Bose–Hubbard model on the honeycomb lattice at fixed chemical potential: moment bootstrap

Each site of the infinite honeycomb lattice holds any number of bosons, n = b†b. A site has 3 neighbours.
H = −Σ_⟨ij⟩ (b_i†b_j + h.c.) + 8 Σ n_i(n_i − 1) − Σ n_i.
Bound e, the lowest energy per site over all particle numbers.

Bounds and proved ranges are rounded outwards (lower ends down, upper ends up). Gaps come from the rounded bounds.

For a first lower bound, dropping (b_i − b_j)†(b_i − b_j) ≥ 0 from every bond leaves 8n(n − 1) − 4n on each site. For n = 0, 1, 2, … this convex function starts 0, −4, 8, 36, so e ≥ −4.

Trial states give the upper bounds −1.547 from a mean-field product with ⟨n⟩ = 0.70 and |⟨b⟩| = 0.61; −1.607 from a product of clusters of 4 sites.

The bootstrap works with the moments of a large periodic lattice's ground state, which stays a ground state when averaged over the space group, complex conjugation and the global phase. Let 1 be a neighbour of site 0, and average over the choices. Then
e = −⟨n⟩ + 8⟨b†²b²⟩ − 3⟨b₀†b₁⟩.
Minimizing this under constraints that the ground state obeys gives a lower bound. For any operators O, the matrix ⟨O†O′⟩ is positive (positivity), and ⟨[H, O]⟩ = 0 (stationarity). As no O can lower the energy, the matrix G(O, O′) = ½⟨O†[H, O′] + O′†[H, O]⟩ is positive too (stability). For example,
G(b, b) = ⟨n⟩ − 16⟨b†²b²⟩ + 3⟨b₀†b₁⟩
G(b†, b†) = −1 + 31⟨n⟩ + 16⟨b†²b²⟩ − 3⟨b₀†b₁⟩
G(n, n) = 3⟨b₀†b₁⟩
G(b², b²) = −14⟨b†²b²⟩ − 32⟨b†³b³⟩ + 6⟨b₀†²b₀b₁⟩
G(b†b², b†b²) = −15⟨b†²b²⟩ − 47⟨b†³b³⟩ − 16⟨b†⁴b⁴⟩ + 6⟨b₀†²b₀b₁⟩ + 3⟨b₀†³b₀²b₁⟩
G(b†², b†²) = 28 + 248⟨n⟩ + 206⟨b†²b²⟩ + 32⟨b†³b³⟩ − 12⟨b₀†b₁⟩ − 6⟨b₀†²b₀b₁⟩
G(b, b†b²) = −15⟨b†²b²⟩ − 16⟨b†³b³⟩ + 3⟨b₀†²b₀b₁⟩

The first rung is positivity for the operators 1, b₀², b₀³, and b, b† and n on site 0 and its 3 neighbours. Later rungs add stationarity and stability, which grow with the moments in use, and these groups of operators with their adjoints (not counting any that the first rung has):
hops (24 operators): b_i†b_j, n_j on bonds with an end within one step
far (30 operators): b within three steps
two-step (18 operators): b_i†b_k for two-step paths that contain site 0
cubics (104 operators): b_i, n_i b_i, n_i b_j, b_i†b_j² on the hops' bonds
pairs (37 operators): b_i², b_i b_j there
quartics (55 operators): b_i†²b_i², b_i†²b_i b_j, n_i n_j there
integers: ⟨O†(n₀ − m)(n₀ − m − 1)O′⟩ is positive, for m = 0…3 and O of degree 2 or less
Each dual certificate is checked in interval arithmetic. Its residual is controlled by a priori bounds ⟨b†ᵏbᵏ⟩ ≤ 1.3, 0.32, 0.14, 0.060, … for k = 1, 2, …, which follow from G(bᵏ, bᵏ) ≥ 0.

Each row keeps the earlier constraints. Where there was a choice, the first column shows the gap that each candidate would leave, and the best was taken. Gaps to −1.607 are relative to the size of the best trial state's hopping energy, which is 1.17.
gap if added | added | moments | largest matrix | e ≥ | gap | seconds (other candidates excluded)
– | first rung | 7 | 5 | −4.001 | 205% | 0.03
– | stationarity and stability | 11 | 5 | −4.001 | 205% | 0.03
hops 76%, far 205%, two-step 141%, cubics 22%, pairs 205%, quartics 205%, integers 204%* | cubics | 141 | 56 | −1.869 | 22% | 0.2
hops 22%, far 22%, two-step 22%, pairs 21%, quartics 21%, integers 18% | integers | 975 | 56 | −1.816 | 18% | 4
hops 17%, far 17%, two-step 18%, pairs 18%, quartics 17% | quartics | 1046 | 60 | −1.809 | 17% | 4
hops 14%, far 17%, two-step 16%, pairs 17% | hops | 1221 | 84 | −1.776 | 14% | 6
far 14%, two-step 13%, pairs 14% | two-step | 1450 | 102 | −1.763 | 13% | 7
far 13%, pairs 13% | pairs | 1531 | 102 | −1.758 | 13% | 9
– | far | 1641 | 102 | −1.757 | 13% | 14
The last rung has 117 stationarity equations. Its gap is 37% without stability, 17%* without quartics, 15% without hops, 14% without two-step, 14% without integers, 14% without cubics and still 13% without any one of pairs, stationarity or far. An asterisk means that the solver stalled short of the optimum, and the entry is the best that was certified with those constraints or some of them.

Some optimal moments of the first and last rungs follow. They are uncertified, and quantities at an optimum use their unrounded values. Extremizing a moment on the last rung, with the energy held below the best trial state's, proves a range for it. A dash marks a first-rung moment that isn't in e, or a range that wasn't calculated.
moment | first rung | last rung | proved range
⟨n⟩ | 1.00 | 0.74 | 0.60 to 0.90
⟨b†²b²⟩ | 0.000 | 0.038 | 0.019 to 0.049
⟨b₀†b₁⟩ | 1.000 | 0.440 | 0.345 to 0.445
⟨n₀n₁⟩ | – | 0.492 | –
⟨b†³b³⟩ | – | 0.0005 | –
At the last optimum, G(b, b†b²)² ≤ G(b, b) G(b†b², b†b²) reads 0.234² ≤ 1.45 × 0.101. The density is strictly between 0 and 1, which excludes a Mott insulator of integer filling. Maximizing e under the same constraints, with no trial state, gives e ≤ −1.219. In all, −1.757 ≤ e ≤ −1.607. Fitted to the last rung's moments, the operator A ≈ b₀ + 5.46n₀b₀ − 0.54 Σ_j b_j − 0.12n₀ Σ_j b_j − 0.55 Σ_j n_j b_j has ⟨A†A⟩ = 0.0069 before rounding, against 0.74 for its first term alone, so its square is a nearly tight constraint.

With stationarity, stability, cubics, integers and quartics added, at other chemical potentials:
coefficient of Σ n | e ≥ | trial state's e | ⟨n⟩
−5 | −5.46 | −5.34 | 0.940 to 1.025
−9 | −9.50 | −9.34 | 0.98 to 1.15